Freezing one spin at a time: a lower bound for an acyclic C₁₃H₁₅ anion in the Hubbard model

The neutral parent is C₁₃H₁₅, with the SMILES [CH2]C(=CC=CC=C)C(=C)C=CC=C. Its 13 carbons, numbered in that order, have one π orbital each, and the 12 bonds are 1–2–…–7, 8–9, 10–11–12–13, 2–8 and 8–10. The Hamiltonian is H = −t Σ hᵢⱼ + U Σ nᵢ↑nᵢ↓, where hᵢⱼ = Σσ (c†ᵢσ cⱼσ + h.c.) hops along a bond. Here t = 1 and U = 3, so energies are in units of t.

We bound E₀, the lowest energy of this finite lattice model with 14 π electrons, from below using only 13×13 matrices.

Bounds are rounded outwards (lower ones down, upper ones up), unless marked “about”. Gaps and percentages come from the printed numbers.

The Hückel levels are ±2.141, ±1.755, ±1.537, ±1.122, ±0.732, ±0.422 and 0, so 14 free electrons close a shell below a gap of 0.422. Minimizing the one-body part and the interaction separately gives about −12.42. From above, the best determinant found, which breaks spin symmetry with |n↑ − n↓| up to 0.79, gives −4.861 and a matrix-product state of bond dimension 200 gives E₀ ≤ −6.303, a correlation energy of 1.442.

Every multiplet has a state with seven electrons of each spin. Write H = H↑ + H↓, where H↑ has the up spins' one-body terms and half of the interaction. The down electrons don't move in H↑ (a Falicov–Kimball model), so its minimum is found by freezing them on seven atoms, raising those by 1.5, and filling the lowest seven levels. H↓ has the same minimum. There are 1,716 patterns, and all were bounded in interval arithmetic in 0.2 s. These are the lowest eight and the highest two. A bond is cut if just one of its ends holds a frozen electron.

frozen on | equivalent patterns | bonds cut | moving electrons there | energy ≥
{2, 4, 6, 8, 9, 10, 12} | 1 | 9 | 2.07 | −3.6957
{2, 4, 6, 9, 10, 11, 12} | 1 | 10 | 2.12 | −3.6385
{2, 4, 5, 6, 9, 10, 12} | 1 | 10 | 2.10 | −3.6131
{2, 3, 4, 6, 9, 10, 12} | 1 | 10 | 2.11 | −3.6069
{2, 4, 6, 8, 11, 12, 13} | 1 | 9 | 2.15 | −3.6038
{2, 4, 6, 8, 9, 11, 13} | 1 | 10 | 2.15 | −3.5880
{1, 2, 4, 6, 8, 11, 13} | 1 | 10 | 2.14 | −3.5805
{2, 4, 6, 8, 10, 11, 13} | 1 | 9 | 2.14 | −3.5801
{1, 2, 3, 6, 7, 8, 9} | 1 | 3 | 2.66 | −2.7075
{1, 8, 9, 10, 11, 12, 13} | 1 | 2 | 2.81 | −2.6531

With {2, 4, 6, 8, 9, 10, 12} frozen, the filled levels are −1.305, −1.087, −0.912, −0.379, −0.271, 0 and 0.259, and the next is 1.621. Before rounding, the filled levels add up to the table's first energy, so E₀ ≥ 2×(−3.6957) = −7.3914. That closes 82% of the distance from −12.42 to the upper bound and leaves 75% of the correlation energy.

Nothing yet makes the frozen and the moving electrons share one density, as the two spins do at Sᶻ = 0 in any multiplet. Adding Σ wᵢ(nᵢ↑ − nᵢ↓) to H↑ and subtracting it from H↓ leaves H unchanged, and keeps the halves mirror images. A moving electron now pays wᵢ and a frozen one −wᵢ. The table gives densities per spin and atom for the pattern above, each rounded on its own, and tuned values of w, with w₁ = 0.

atom | frozen | moving | trial state | w
1 | 0 | 0.87 | 0.56 | 0
2 | 1 | 0.29 | 0.55 | −0.13
3 | 0 | 0.80 | 0.60 | −0.05
4 | 1 | 0.24 | 0.56 | −0.1
5 | 0 | 0.79 | 0.60 | −0.06
6 | 1 | 0.25 | 0.54 | −0.12
7 | 0 | 0.85 | 0.56 | −0.02
8 | 1 | 0.52 | 0.51 | −0.12
9 | 1 | 0.26 | 0.51 | 0
10 | 1 | 0.26 | 0.50 | −0.07
11 | 0 | 0.78 | 0.50 | −0.08
12 | 1 | 0.25 | 0.50 | −0.11
13 | 0 | 0.85 | 0.50 | −0.03

lowest patterns now | bonds cut | filled levels' sum ≥ | Σw over the pattern | energy ≥
{1, 3, 4, 5, 7, 8, 12} | 9 | −3.9150 | −0.46 | −3.4550
{1, 3, 6, 8, 9, 10, 12} | 9 | −3.9241 | −0.47 | −3.4541
{1, 2, 3, 5, 7, 8, 12} | 8 | −3.9410 | −0.49 | −3.4510
{2, 3, 4, 6, 9, 10, 12} | 10 | −4.0293 | −0.58 | −3.4493
{1, 3, 5, 6, 7, 8, 12} | 9 | −3.9292 | −0.48 | −3.4492
{2, 5, 7, 9, 10, 12, 13} | 10 | −3.8687 | −0.42 | −3.4487

So E₀ ≥ 2×(−3.4550) = −6.9100, and the gap shrinks by 44%, to 42% of the correlation energy. For other U and electron numbers N the same steps give:

U | N | a lowest pattern at w = 0 | bonds cut | E₀ ≥ | with tuned w | E₀ ≤ (determinant)
−4 | 14 | {1, 3, 5, 7, 8, 11, 13} | 12 | −36.089 | −35.807 | −33.600
0.5 | 14 | {2, 4, 6, 8, 9, 10, 12} | 9 | −13.751 | −13.626 | −13.513
2 | 14 | {2, 4, 6, 8, 9, 10, 12} | 9 | −9.621 | −9.229 | −7.912
4 | 14 | {2, 4, 6, 8, 9, 10, 12} | 9 | −5.440 | −4.898 | −2.432
8 | 14 | {2, 4, 6, 8, 9, 10, 12} | 9 | 0.809 | 1.386 | 4.010
16 | 14 | {2, 4, 6, 8, 9, 10, 12} | 9 | 10.495 | 10.958 | 13.149
3 | 12 | {1, 3, 5, 7, 11, 13} | 9 | −10.392 | −9.910 | −7.861
3 | 16 | {2, 3, 4, 6, 8, 10, 11, 12} | 6 | −2.641 | −1.911 | −0.086